Order of two Bloch levels at K in a hexagonal lattice with space group P6₃/mmc

A particle in the infinite continuum has H = −∇² + V, with

V = −0.1 C₁ + 0.1 C₂ + 0.05 C₃
C₁ = cos 2z
C₂ = [sin x − sin y − sin(x − y)] sin z
C₃ = [cos x + cos y + cos(x − y)] cos 2z

The coordinates are the phases bᵢ·r of the cell's reciprocal basis, so ∇² = ∂x² + ∂x∂y + ∂y² + 0.25∂z², with energies in units of ħ²b₁²/2m. Reciprocal vectors G = (h, j, l) have integer entries, and |G|² = h² + hj + j² + 0.25l².

At Bloch vectors ±k, with k = (1/3, 1/3, 0), sector A is even under (x, y, z) → (x, x − y, z) and (x, y, −z + π), and odd under (−x, −x + y, z + π). Sector B is even under (−x, −x + y, z + π) and (x, y, −z + π), and odd under (−x + y, y, z). Bound their lowest levels, E_A and E_B, and Δ = E_B − E_A.

Bounds are rounded outwards (lower ones down, upper ones up), and each term in a sum's upper bound is rounded up. Percentages and bounds on Δ come from the printed numbers.

Term by term V ≥ −(0.1×1 + 0.1×3 + 0.05×3) = −0.55, and subdividing the cell proves V ≥ v = −0.224.

Sector A has symmetrized waves of kinetic energy 1/3, 7/12, 7/12, …, of which eleven are needed.

function | kinetic energy t | mean square
f₁ = sin(2x/3 − y/3) + sin(x/3 + y/3) | 1/3 | 1
f₂ = cos(2x/3 − y/3) sin z + cos(x/3 + y/3) sin z | 7/12 | 1/2
f₃ = cos(x/3 − 2y/3) sin z | 7/12 | 1/4
f₄ = sin(2x/3 − y/3) cos 2z + sin(x/3 + y/3) cos 2z | 4/3 | 1/2
f₅ = cos(4x/3 − 2y/3) sin z + cos(2x/3 + 2y/3) sin z | 19/12 | 1/2
f₆ = cos(2x/3 − 4y/3) sin z | 19/12 | 1/4
f₇ = sin(4x/3 − 2y/3) cos 2z + sin(2x/3 + 2y/3) cos 2z | 7/3 | 1/2
f₈ = cos(5x/3 − y/3) sin z + cos(4x/3 + y/3) sin z | 31/12 | 1/2
f₉ = cos(5x/3 − 4y/3) sin z + cos(x/3 + 4y/3) sin z | 31/12 | 1/2
f₁₀ = sin(5x/3 − y/3) cos 2z + sin(4x/3 + y/3) cos 2z | 10/3 | 1/2
f₁₁ = sin(5x/3 − 4y/3) cos 2z + sin(x/3 + 4y/3) cos 2z | 10/3 | 1/2

C₁f₁ = f₄
C₂f₁ = (1/2) f₂ − f₃ + (1/2) f₅ − f₆ − (1/2) f₈ + (1/2) f₉
C₃f₁ = −(1/2) f₄ + (1/2) f₇ + (1/2) f₁₀ + (1/2) f₁₁
Vf₁ = 0.05 f₂ − 0.1 f₃ − 0.125 f₄ + 0.05 f₅ − 0.1 f₆ + 0.025 f₇ − 0.05 f₈ + 0.05 f₉ + 0.025 f₁₀ + 0.025 f₁₁

So f₁ has energy θ = 1/3, and squared couplings (after normalization) w₂ = 0.05²/2 = 0.00125, w₃ = 0.1²/4 = 0.0025, w₄ = 0.125²/2 = 0.0078125, w₅ = 0.05²/2 = 0.00125, w₆ = 0.1²/4 = 0.0025, w₇ = 0.025²/2 = 0.0003125, w₈ = 0.05²/2 = 0.00125, w₉ = 0.05²/2 = 0.00125, w₁₀ = 0.025²/2 = 0.0003125 and w₁₁ = 0.025²/2 = 0.0003125. W = V − v is nonnegative with mean 0.224 in f₁, so Cauchy–Schwarz gives W ≥ |Wf₁⟩⟨Wf₁|/⟨f₁, Wf₁⟩ (Aronszajn). This rank-one term lifts the lowest level of −∇² + v from 41/375 to at least E, for any E between that and the next level, 539/1500, at which Σ w/(t + v − E) ≤ 0.224²/(E − 41/375) − 0.224. At E = 0.283 the left side is 0.00375/(229/3000) + 0.0078125/(2479/3000) + 0.00375/(3229/3000) + 0.0003125/(5479/3000) + 0.0025/(6229/3000) + 0.000625/(8479/3000) ≤ 0.0492 + 0.0095 + 0.0035 + 0.0002 + 0.0013 + 0.0003 = 0.0640 and the right is at least 0.0649, so E_A ≥ 0.283. V averages 0.05 in f₃, so f₁ + u f₃ has energy (1/3 − 0.05 u + (19/120) u²)/(1 + 0.25 u²), and u = 0.32 gives E_A ≤ 0.326.

Sector B starts at t = 1/3, 4/3, 4/3, …, of which five are needed.

function | t | mean square
g₁ = sin(2x/3 − y/3) − sin(x/3 − 2y/3) − sin(x/3 + y/3) | 1/3 | 3/2
g₂ = [sin(2x/3 − y/3) − sin(x/3 − 2y/3) − sin(x/3 + y/3)] cos 2z | 4/3 | 3/4
g₃ = [sin(4x/3 − 2y/3) − sin(2x/3 − 4y/3) − sin(2x/3 + 2y/3)] cos 2z | 7/3 | 3/4
g₄ = [cos(5x/3 − 4y/3) − cos(5x/3 − y/3) − cos(4x/3 − 5y/3) + cos(4x/3 + y/3) + cos(x/3 − 5y/3) − cos(x/3 + 4y/3)] sin z | 31/12 | 3/2
g₅ = [sin(5x/3 − 4y/3) + sin(5x/3 − y/3) − sin(4x/3 − 5y/3) − sin(4x/3 + y/3) − sin(x/3 − 5y/3) − sin(x/3 + 4y/3)] cos 2z | 10/3 | 3/2

C₁g₁ = g₂
C₂g₁ = (1/2) g₄
C₃g₁ = g₂ − g₃ + (1/2) g₅
Vg₁ = −0.05 g₂ − 0.05 g₃ + 0.05 g₄ + 0.025 g₅

Here θ = 1/3, and w₂ = 0.05²/2 = 0.00125, w₃ = 0.05²/2 = 0.00125, w₄ = 0.05² = 0.0025 and w₅ = 0.025² = 0.000625. Now W has mean 0.224, and E = 0.3296 lies between 41/375 and 416/375. The sum is 0.00125/(1462/1875) + 0.00125/(3337/1875) + 0.0025/(15223/7500) + 0.000625/(5212/1875) ≤ 0.00161 + 0.00071 + 0.00124 + 0.00023 = 0.00379, against 0.224²/(413/1875) − 0.224 ≥ 0.00379, so E_B ≥ 0.3296. V averages 0 in g₂, so g₁ + u g₂ has energy (1/3 − 0.05 u + (2/3) u²)/(1 + 0.5 u²), and u = 0.05 gives E_B ≤ 0.3321.

So far 0.0036 ≤ Δ ≤ 0.0491, which already puts A lower. Now let P project on a sector's n functions of least kinetic energy, listed above or not. Ritz's upper bound ignores the rest. Schur's lower bound keeps the couplings to them, but lowers V to −0.224 among them. Aronszajn's lowers W = V + 0.224 ≥ 0 to WP(PWP)⁻¹PW, and also bounds the second level, which Temple's inequality needs.

sector | n | Ritz (upper) | Schur | Aronszajn | Temple | (upper − best lower)/splitting | time
A | 1 | 0.334 | 0.274 | 0.283 | −0.388 | 277% | 4 ms
A | 3 | 0.322 | 0.308 | 0.309 | 0.275 | 71% | 4 ms
A | 7 | 0.3132 | 0.3116 | 0.3117 | 0.3020 | 8.2% | 5 ms
A | 16 | 0.31208 | 0.31184 | 0.31184 | 0.30976 | 1.3% | 6 ms
A | 36 | 0.31186255 | 0.31186180 | 0.31186180 | 0.31184729 | 0.0041% | 8 ms
A | 81 | 0.31186184 | 0.31186183 | 0.31186183 | 0.31186175 | 5.4×10⁻⁵% | 18 ms
B | 1 | 0.3334 | 0.3295 | 0.3296 | 0.3260 | 21% | 4 ms
B | 3 | 0.3321 | 0.3299 | 0.3300 | 0.3276 | 11% | 4 ms
B | 7 | 0.3302504 | 0.3302452 | 0.3302452 | 0.3302274 | 0.028% | 4 ms
B | 17 | 0.33024573 | 0.33024554 | 0.33024554 | 0.33024445 | 0.0010% | 5 ms

Hence 0.01838370 ≤ Δ ≤ 0.01838390, and A is lower. Among all the levels at this k (uncertified), E_A is shared by bands 1 and 2 and E_B is band 3.

First-order perturbation theory gives Δ = 0, missing the splitting. Second order gives 1/3 − 0.00375/0.25 − 0.0078125/1 − 0.00375/1.25 − 0.0003125/2 − 0.0025/2.25 − 0.000625/3 ≈ 0.306045 for A, which is provably too low, by about 32% of |Δ|. For B it gives 1/3 − 0.00125/1 − 0.00125/2 − 0.0025/2.25 − 0.000625/3 ≈ 0.330139, which is provably too low, by about 0.58% of |Δ|.

Against E_B ≈ 0.330245547 (from a more precise calculation), at n = 7 the Ritz value, 0.330250358, is 0.000004811 too high and the Schur bound, 0.330245200, is 0.000000347 too low. The omitted part of the state has mean kinetic energy 4.8 and mean potential 0.08 (uncertified), where the bound assumes −0.224. Giving every omitted function the least of their kinetic energies, 13/3, makes the Schur bound 0.330244508, which multiplies its error by 3.0. Using the floor −0.55 instead makes the Schur bound 0.330244765, which multiplies its error by 2.3.